Quantum bond vibrations in an acyclic C₁₁H₁₃⁻ skeleton

In a Su–Schrieffer–Heeger model without Coulomb terms, 12 π electrons in all, each of spin ½, move on 11 carbon atoms, bonded along 1–2–3–4–5–6–7–8–9, 5–10–11. The one-electron matrix h has −t on each of the 10 bonds, and each t is the coordinate of its own untruncated oscillator, with the potential (t − 1)²/κ and the quantum ω. In units of an unstrained bond's hopping, κ = 0.8 and ω = 0.1. Enclose the ground energy E, counted from the free oscillators' zero-point energy.

Bounds are rounded outwards (lower ones down, upper ones up), and both terms of a bond's energy are rounded so as to lower it. The tables' gaps come from the printed numbers.

At t = 1, det(x + h) = x(x² − x − 1)(x² + x − 1)(x² − 2)(x⁴ − 5x² + 3). The occupied Hückel levels are −2.074, −1.618, −1.414, −0.835, −0.618, 0, which before rounding give −13.119. A Lewis structure that doubles 2–3, 4–5, 6–7, 8–9, 10–11, at t = 1.8, gives E ≤ −5·2.8 = −14.

At any geometry the electrons' energy is at least −tr|X| + μ, with X = h − μ, and tr|X| ≤ tr(A + XA⁻¹X)/2 for every matrix A > 0. That is quadratic in the t's, so H lies above a set of softened harmonic oscillators. For μ = 0 and a diagonal A, each atom adds −A/2. A bond gains −ct², with c the mean of 1/A on its two atoms, and its ground energy is −c/(1 − κc) + (ω/2)(√(1 − κc) − 1).
A = 2.2, as in McClelland's bound, gives E ≥ −11·1.1 − 10(0.7143 + 0.0102) = −19.345. Better, take A = 1.7 on the three atoms with one bond, 2.2 on the seven atoms with two bonds and 2.6 on the one atom with three bonds:
three bonds of type 1–2: c = 195/374, 1 − κc = 109/187, energy −0.8945 − 0.0119
four bonds of type 2–2: c = 5/11, 1 − κc = 7/11, energy −0.7143 − 0.0102
three bonds of type 2–3: c = 60/143, 1 − κc = 95/143, energy −0.6316 − 0.0093
So E ≥ −(3·1.7 + 7·2.2 + 1·2.6)/2 − 3·0.9064 − 4·0.7245 − 3·0.6409 = −19.0899.

From above, relaxing the bonds to t = 1 + κp, with p the bond order, moves the levels to −3.04, −2.47, −2.18, −1.45, −1.12, 0, at an elastic cost of 3.714. From the unrounded levels, that determinant gives E ≤ −16.787, and mixing in states with one phonon and one electron–hole pair gives E ≤ −16.823 (20 ms). The unrounded levels' HOMO–LUMO gap goes from 0.618 to 1.115. The tables give upper minus lower bound relative to the upper bound's gain over Hückel, here 3.704. The choice A = |X|, with μ at the Fermi level, makes the inequality exact at one geometry. At the relaxed one its diagonal is 1.59, 2.11, 1.92, 1.97, 2.20, 1.97, 1.92, 2.11, 1.59, 2.09, 1.61. The first two rows are worked above, and each later bound is a separate certificate with a full matrix A.
A | E ≥ | gap
a number | −19.345 | 68%
by number of bonds | −19.0899 | 61%
|X| with every t ≈ 1.52 | −17.981 | 31%
|X| at the relaxed geometry | −16.975 | 4.1%
optimized (20 ms) | −16.968 | 3.9%

At the relaxed geometry the comparison potential touches the true one and is convex, so for classical nuclei that geometry is the global minimum (to 10⁻⁶ in energy). The optimized A leaves frequencies of 0.48, 0.50, 0.55, 0.57, 0.60, 0.69, 0.73, 0.78, 0.79, 0.81 times ω. Against the determinant it loses 0.181, 2.9% of that in the potential's minimum and 97.1% in zero-point energy, while the phonon admixture gains 0.036. Uncertified:
bonds | Hückel p | relaxed t | mean t in the lower bound
1–2, 8–9 | 0.84 | 1.71 | 1.70
2–3, 7–8 | 0.52 | 1.35 | 1.35
3–4, 6–7 | 0.72 | 1.61 | 1.59
4–5, 5–6 | 0.54 | 1.42 | 1.42
5–10 | 0.46 | 1.34 | 1.33
10–11 | 0.86 | 1.71 | 1.71

one change | range of relaxed t | E ≥, relaxed A | E ≥, optimized A | E ≤ | gap
ω = 0.03 | as above | −16.844 | −16.843 | −16.798 | 1.2%
ω = 0.3 | as above | −17.347 | −17.303 | −16.885 | 11%
ω = 0.5 | as above | −17.720 | −17.615 | −16.937 | 18%
ω = 1 | as above | −18.653 | −18.330 | −17.040 | 33%
κ = 0.1 | 1.05 to 1.09 | −13.602 | −13.601 | −13.578 | 5.0%
κ = 0.2 | 1.09 to 1.17 | −14.083 | −14.083 | −14.039 | 4.8%
κ = 0.3 | 1.13 to 1.26 | −14.564 | −14.563 | −14.500 | 4.6%
κ = 1.2 | 1.48 to 2.09 | unstable | −18.903 | −18.700 | 3.6%
κ = 1.5 | 1.56 to 2.38 | unstable | −20.366 | −20.117 | 3.6%